Free energy of the hard-core lattice gas on the stacked triangular lattice

The infinite stacked triangular lattice has a site at each integer (x,y,z). Bonds join sites that differ by (1,0,0), (0,1,0), (0,0,1) or (1,−1,0). Each site holds n = 0 or 1 particles. The Boltzmann weight has a factor (1 − nᵢnⱼ) for each bond and (2/3)^nᵢ for each site. Z sums these weights on a box of N sites with free boundaries. Bound p = lim (ln Z)/N, which is −βf per site.

Bounds are rounded outwards (lower ones down, upper ones up). Gaps and percentages come from the printed numbers, unless stated otherwise.

Label sublattices by x − y + z mod 3, and give the states 0, 1 independent probabilities (1, 0) on sublattice 0 and sublattice 1; (3/5, 2/5) on sublattice 2, which breaks no exclusion. By Gibbs–Bogoliubov, p is at least any state's entropy plus its mean log weight, here 0.2243 + (2/15) ln(2/3), so p ≥ 0.1702.

Order the sites by z, then y, then x, and write the weight as a product of one factor W per site, which depends on that site and on a few earlier ones, its shield. Summing over the last site turns its W into a number R(shield), and so on backwards, so each site multiplies Z by between min R and max R. Moving a positive factor from some sites in one W to their translates in another leaves p unchanged, and can make R more even. Site 0 is the origin, and its shield is the first k of 1, 2, … = (−1,0,0), (1,−1,0), (0,−1,0), (0,0,−1), (2,−1,0), (0,1,−1), (−1,1,−1), (1,0,−1), (−1,2,−1), (1,1,−1), (0,2,−1), (−2,0,0), (3,−1,0), (−2,2,−1). States that break an exclusion within the shield cannot occur, and are left out.

With nothing moved, only the sites that interact with site 0 matter.
With the exclusion already obeyed on 1–3 and 2–3, W = (1 − n₀n₁)(1 − n₀n₂)(1 − n₀n₃)(1 − n₀n₄) · (2/3)^n₀, so R(0000) = 1 + 2/3 = 5/3, and otherwise R = 1.
Hence 1 ≤ e^p ≤ 5/3, and 0.000 ≤ p ≤ 0.511.

At k = 4, move factors from 1 to 0; 2 to 0; 3 to 0 and 4 to 0.
With the exclusion already obeyed on 1–3 and 2–3, W = (1 − n₀n₁)(1 − n₀n₂)(1 − n₀n₃)(1 − n₀n₄) · (2/3)^n₀ · (9/10)^(3n₀ − n₁ − n₂ − n₄) · (4/5)^(n₀ − n₃), so R(0000) = 1 + 243/625 = 868/625, R(0001) = R(0100) = R(1000) = 10/9, R(0010) = 5/4, R(0011) = 25/18, R(0101) = R(1001) = R(1100) = 100/81, R(1101) = 1000/729.
Hence 10/9 ≤ e^p ≤ 25/18, and 0.105 ≤ p ≤ 0.329.

Next, arbitrary moved factors are optimized for each side separately, the lower one by a local search. The upper bound is then the Markov entropy decomposition, which replaces the entropy per site by that of a site given its shield. Gaps are relative to Δ ≈ 0.249, the midpoint of the best bounds.
k | shield states | p ≥ | p ≤ | gap/Δ | time
4 | 10 | 0.233 | 0.308 | 30% | 0.1 s
5 | 16 | 0.233 | 0.274 | 16% | 0.1 s
6 | 24 | 0.233 | 0.274 | 16% | 0.1 s
7 | 32 | 0.233 | 0.274 | 16% | 0.1 s
8 | 48 | 0.233 | 0.259 | 10% | 0.1 s
10 | 112 | 0.233 | 0.259 | 10% | 0.2 s
12 | 247 | 0.239 | 0.257 | 7.2% | 0.4 s
14 | 588 | 0.241 | 0.256 | 6.0% | 0.7 s

Adding (2,−1,0) at k = 5 divides the gap by 1.8, while adding (−1,1,−1) at k = 7 doesn't change it to the digits shown. The Bethe approximation, 0.2566, lies 0.24% of Δ above the best upper bound. At k = 14, the upper bound is 0.511 with nothing moved, 0.308 with one-site factors, 0.260 with pairs and 0.256 with triples, as with all factors. Leaving one site that doesn't interact with site 0 out of the k = 14 shield raises the unrounded upper bound by these shares of Δ: (2,−1,0) 10%, (0,1,−1) 5.6%, (−1,1,−1) 6.7%, (1,0,−1) 6.4%, (−1,2,−1) 0.21%, (1,1,−1) 0.072%, (0,2,−1) 0.20%, (−2,0,0) 0.59%, (3,−1,0) 0.27%, (−2,2,−1) 0.23%.

The local distribution that attains the k = 14 upper bound has, uncertified, ⟨nᵢ⟩ = 0.140, against 0.133 in the product state. With the weight (2/3)^(nᵢ) changed to w^(nᵢ), w = 1/2 gives p ≤ 0.218 and w = 8/9 gives p ≤ 0.298. As p is convex in ln w, with slope ⟨nᵢ⟩, chords to p ≥ 0.241 prove 0.07 ≤ ⟨nᵢ⟩ ≤ 0.20, averaged over sites. For the entropy s = p − ⟨nᵢ⟩ ln(2/3) that means 0.269 ≤ s ≤ 0.338, out of ln 2 = 0.693.